Torsional levels of performic acid

Let φ be the C–O–O–H dihedral angle of performic acid (SMILES O=COO), with the dihedral O–C–O–O near 0°. In cm⁻¹, on 2π-periodic functions,

H = −F d²/dφ² + V, F = 19.5, V = 989 − 571 cos φ − 266 cos 2φ − 98 cos 3φ − 42 cos 4φ − 12 cos 5φ.

V was fitted to MP2/def2-TZVPP energies along a relaxed scan (rms error 3 cm⁻¹), and F to the inverse reduced moment of inertia; the rounded numbers define H. Let E₀ < E₁ < … be the levels whose states are even in φ. Bound the ground level E₀ and the spacings above it, and find what they prove about the shape of performic acid. All claims are about this model, not about experiment.

Bounds, including derived ones, the tabulated min U and any figure marked "at least", are rounded outwards (lower ones down, upper ones up). Percentages come from the printed numbers.

Between 0° and 180°, V peaks at 180° (1362.0). The well at 0° has V = 0.00 and V″ = 3489.0, so its harmonic quantum is √(2·19.5·3489.0) = 368.88 and its harmonic ground level 184.44.

For any S(φ), Barta's inequality with exp S gives E₀ ≥ min U, where U = V − 19.5(S″ + S′²). A cosine series S makes U a polynomial in cos φ, whose minimum is checked by Sturm's theorem.

S = 7.36 cos φ gives U ≈ 460.8 − 427.5 cos φ + 262.2 cos 2φ − 98.0 cos 3φ − 42.0 cos 4φ − 12.0 cos 5φ, with the minima 143.5 at 0° and 145.5 at 83°.

S = 5.0528 cos φ + 0.95897 cos 2φ gives a U with the minima 173.329 at 0° and 173.329 at 24°.

S = 7.641257 cos φ − 0.079813 cos 2φ + 0.175205 cos 3φ gives a U with the minima 173.52599 at 10° and 173.52644 at 33°.

cosines in S | best min U found | distance to the upper bound 173.530527, relative to the zero-point energy 174 | time
1 | 143.5 | 17% | 70 ms
2 | 173.32 | 0.12% | 100 ms
3 | 173.5259 | 0.0027% | 200 ms
4 | 173.5293 | 0.00071% | 200 ms
6 | 173.530517 | 5.7×10⁻⁶% | 400 ms

Excited levels need another argument. Keep cos mφ for m ≤ M. Within the omitted waves H ≥ 19.5m², and only the first 5 of them couple back, so a finite matrix bounds every level from below. That floor passes E₁ only from m ≈ √(771.5/19.5) = 6.3. The upper ends are Ritz values, and the results after this table use M = 20.

M | E₀ | E₁ | time
4 | [118, 199] | [436, 935] | 5 ms
8 | [173.43, 173.71] | [767.3, 775.7] | 8 ms
12 | [173.53048, 173.53071] | [771.531, 771.543] | 9 ms
16 | [173.530526, 173.530527] | [771.534090, 771.534094] | 10 ms
20 | [173.530526, 173.530527] | [771.534090, 771.534091] | 10 ms

In this table Barta's bound with 4 cosines is passed at M = 12. The lowest harmonic level, 184.44, is too high by at least 10.

With E₁ in [771.534090, 771.534091], the spacing E₁ − E₀ is 598.00 to 598.01. The same truncation works in the other sector, where the bounds are subtracted before rounding. Among sin mφ, the lowest level is 323.58 to 323.59 above E₀. E₀ is about 1188.5 below the lowest peak, at 180°.

Gaps and ratios use the printed bounds unless stated. Intermediate decimals and uncertified values are each rounded from full precision.